Bazley against Temple for masses 3/2, 1 and 10 and charges −1, −1 and 20

In the 3D continuum (ħ = 1), three particles with masses 3/2, 1 and 10 and charges −1, −1 and 20 have
H = p₁²/3 + p₂²/2 + p₃²/20 + 1/r₁₂ − 20/r₁₃ − 20/r₂₃.
E is the bottom of the spectrum at zero total momentum.

Final and intermediate bounds are rounded outwards (lower ones down, upper ones up), with the masses around a fixed centre rounded up. Gaps come from the printed bounds.

1. Bazley's projection. Since p₃² = (p₁ + p₂)² = p₁²/3 − p₂²/2 + (3/2)((2/3)p₁ + p₂)², the kinetic energy is at least that of masses 10/7 and 1.06 around a fixed centre. Without 1/r₁₂ the ground state is exp(−200r₁₃/7 − 21.2r₂₃), at −2000/7 − 212 = −3484/7, and the next level is 159 higher. That alone gives E ≥ −497.72. The bare ground state has ⟨r₁₂⟩ = 3/(400/7) + 3/42.4 − (3·(200/7)² + 7·(200/7)·21.2 + 3·21.2²)/(2·(1742/35)³) ≤ 0.09067, so by Cauchy–Schwarz 1/r₁₂ is at least 1/0.09067 times its projector. That lifts this one state and leaves the next level where it is.
E ≥ −3484/7 + min(1/0.09067, 159) ≥ −486.69. It also shows that H's second level is at least −338.72.

2. Unscreened exponents. For ψ = exp(−26.1r₁₃ − 18.2r₂₃),
Hψ/ψ = −443.3125 + 0.01/r₁₃ + 0.02/r₂₃ + 1/r₁₂ − 47.502·cos θ, with θ the angle at 3.
1/r₁₃ has mean and standard deviation 26.1, and 1/r₂₃ has 18.2; cos θ has mean 0 and variance 1/3. These are independent. Particle 2's cloud has the potential 1/r − (18.2 + 1/r)e^(−36.4r), and ⟨1/r₁₂²⟩ = ∫k dk/((1 + k²/2724.84)(1 + k²/1324.96))².
⟨1/r₁₂⟩ = 26.1·18.2·(26.1² + 3·26.1·18.2 + 18.2²)/44.3³ ≈ 13.31825
⟨1/r₁₂²⟩ = 2·475.02²·1012.45/349.97² − 8·475.02⁴·ln(26.1/18.2)/349.97³ ≈ 304.6500, so Var(1/r₁₂) ≈ 127.27
⟨1/(r₁₂r₁₃)⟩ = 26.1²·18.2·62.5/44.3² ≈ 394.8435, so their covariance is about 47.237
⟨1/(r₁₂r₂₃)⟩ = 18.2²·26.1·70.4/44.3² ≈ 310.1334, so their covariance is about 67.741
⟨cos θ/r₁₂⟩ = 475.02²/44.3³ ≈ 2.5954
H's mean is −443.3125 + 0.01·26.1 + 0.02·18.2 + 13.31825, between −429.37 and −429.36, so E ≤ −429.36. Its variance, about (0.01·26.1)² + (0.02·18.2)² + 47.502²/3 + 127.27 + 0.02·47.237 + 0.04·67.741 − 95.004·2.5954, is at most 636.7.
Temple's inequality, mean − variance/(second level − mean), gives E ≥ −429.37 − 636.7/(429.36 − 338.72) ≥ −436.40.

3. Screened exponents. For ψ = exp(−26r₁₃ − 17.8r₂₃),
Hψ/ψ = −650093/1500 − 1/(15r₁₃) − 0.42/r₂₃ + 1/r₁₂ − 46.28·cos θ.
1/r₁₃ has mean and standard deviation 26, and 1/r₂₃ has 17.8.
⟨1/r₁₂⟩ = 26·17.8·(26² + 3·26·17.8 + 17.8²)/43.8³ ≈ 13.115178
⟨1/r₁₂²⟩ = 2·462.8²·992.84/359.16² − 8·462.8⁴·ln(26/17.8)/359.16³ ≈ 295.62191, so Var(1/r₁₂) ≈ 123.614
⟨1/(r₁₂r₁₃)⟩ = 26²·17.8·61.6/43.8² ≈ 386.36626, so their covariance is about 45.3716
⟨1/(r₁₂r₂₃)⟩ = 17.8²·26·69.8/43.8² ≈ 299.72333, so their covariance is about 66.2732
⟨cos θ/r₁₂⟩ = 462.8²/43.8³ ≈ 2.54897
H's mean is −650093/1500 − (1/15)·26 − 0.42·17.8 + 13.115178, between −429.49 and −429.48, so E ≤ −429.48. Its variance, about ((1/15)·26)² + (0.42·17.8)² + 46.28²/3 + 123.614 − (2/15)·45.3716 − 0.84·66.2732 − 92.56·2.54897, is at most 598.9.
Temple's inequality gives E ≥ −429.49 − 598.9/(429.48 − 338.72) ≥ −436.09.

Result: −436.09 ≤ E ≤ −429.48. Relative to the trial state's total binding, 429.48, the gaps are 15.9% (no repulsion), 13.3% (Bazley), 1.6% (Temple, unscreened exponents) and 1.5% (Temple, screened exponents). A large basis gives −430.27 (uncertified), 5.82 above the lower bound and 0.79 below the upper. By Eckart's inequality, the ground state's weight in exp(−26r₁₃ − 17.8r₂₃) is at least (429.48 − 338.72)/(436.09 − 338.72) ≥ 0.932.

Second case. Three particles with masses 3/2, 1 and 10 and charges −1/2, −1 and 20 have
H = p₁²/3 + p₂²/2 + p₃²/20 + 1/(2r₁₂) − 10/r₁₃ − 20/r₂₃.

1. Bazley's projection. Since p₃² = (p₁ + p₂)² = −p₁²/3 + p₂²/4 + (3/4)((4/3)p₁ + p₂)², the kinetic energy is at least that of masses 1.58 and 0.976 around a fixed centre. Without 1/(2r₁₂) the ground state is exp(−15.8r₁₃ − 19.52r₂₃), at −79 − 195.2 = −274.2, and the next level is 237/4 higher. That alone gives E ≥ −274.2. The bare ground state has ⟨r₁₂⟩ = 3/31.6 + 3/39.04 − (3·15.8² + 7·15.8·19.52 + 3·19.52²)/(2·35.32³) ≤ 0.1259, so by Cauchy–Schwarz 1/(2r₁₂) is at least (1/2)/0.1259 times its projector.
E ≥ −274.2 + min((1/2)/0.1259, 237/4) ≥ −270.229. It also shows that H's second level is at least −214.95.

2. Unscreened exponents. For ψ = exp(−13r₁₃ − 18.2r₂₃),
Hψ/ψ = −92612/375 − 1/(30r₁₃) + 0.02/r₂₃ + 1/(2r₁₂) − 23.66·cos θ, with θ the angle at 3.
1/r₁₃ has mean and standard deviation 13, and 1/r₂₃ has 18.2; cos θ has mean 0 and variance 1/3. These are independent. Particle 2's cloud has the potential 1/r − (18.2 + 1/r)e^(−36.4r), and ⟨1/r₁₂²⟩ = ∫k dk/((1 + k²/676)(1 + k²/1324.96))².
⟨1/r₁₂⟩ = 13·18.2·(13² + 3·13·18.2 + 18.2²)/31.2³ ≈ 9.4265046
⟨1/r₁₂²⟩ = 2·236.6²·500.24/162.24² − 8·236.6⁴·ln(18.2/13)/162.24³ ≈ 152.49648, so Var(1/r₁₂) ≈ 63.637
⟨1/(r₁₂r₁₃)⟩ = 13²·18.2·49.4/31.2² ≈ 156.09028, so their covariance is about 33.546
⟨1/(r₁₂r₂₃)⟩ = 18.2²·13·44.2/31.2² ≈ 195.52361, so their covariance is about 23.961
⟨cos θ/r₁₂⟩ = 236.6²/31.2³ ≈ 1.8432
H's mean is −92612/375 − (1/30)·13 + 0.02·18.2 + (1/2)·9.4265046, between −242.322 and −242.321, so E ≤ −242.321. Its variance, about ((1/30)·13)² + (0.02·18.2)² + 23.66²/3 + (1/4)·63.637 − (1/30)·33.546 + 0.02·23.961 − 23.66·1.8432, is at most 158.6.
Temple's inequality, mean − variance/(second level − mean), gives E ≥ −242.322 − 158.6/(242.321 − 214.95) ≥ −248.117.

3. Retuned exponents, aimed at Temple's bound. For ψ = exp(−12.8r₁₃ − 18.13r₂₃),
Hψ/ψ = −146153177/600000 − 14/(75r₁₃) − 0.057/r₂₃ + 1/(2r₁₂) − 23.2064·cos θ.
1/r₁₃ has mean and standard deviation 12.8, and 1/r₂₃ has 18.13.
⟨1/r₁₂⟩ = 12.8·18.13·(12.8² + 3·12.8·18.13 + 18.13²)/30.93³ ≈ 9.322896
⟨1/r₁₂²⟩ = 2·232.064²·492.5369/164.8569² − 8·232.064⁴·ln(18.13/12.8)/164.8569³ ≈ 149.2197, so Var(1/r₁₂) ≈ 62.303
⟨1/(r₁₂r₁₃)⟩ = 12.8²·18.13·49.06/30.93² ≈ 152.3300, so their covariance is about 32.997
⟨1/(r₁₂r₂₃)⟩ = 18.13²·12.8·43.73/30.93² ≈ 192.3203, so their covariance is about 23.296
⟨cos θ/r₁₂⟩ = 232.064²/30.93³ ≈ 1.8200
H's mean is −146153177/600000 − (14/75)·12.8 − 0.057·18.13 + (1/2)·9.322896, between −242.350 and −242.349, so E ≤ −242.349. Its variance, about ((14/75)·12.8)² + (0.057·18.13)² + 23.2064²/3 + (1/4)·62.303 − (14/75)·32.997 − 0.057·23.296 − 23.2064·1.8200, is at most 152.2.
Temple's inequality gives E ≥ −242.350 − 152.2/(242.349 − 214.95) ≥ −247.905.

Result: −247.905 ≤ E ≤ −242.349. Relative to the trial state's total binding, 242.349, the gaps are 13.1% (no repulsion), 11.5% (Bazley), 2.4% (Temple, unscreened exponents) and 2.3% (Temple, retuned exponents). A large basis gives −242.730 (uncertified). By Eckart's inequality, the ground state's weight in exp(−12.8r₁₃ − 18.13r₂₃) is at least (242.349 − 214.95)/(247.905 − 214.95) ≥ 0.83.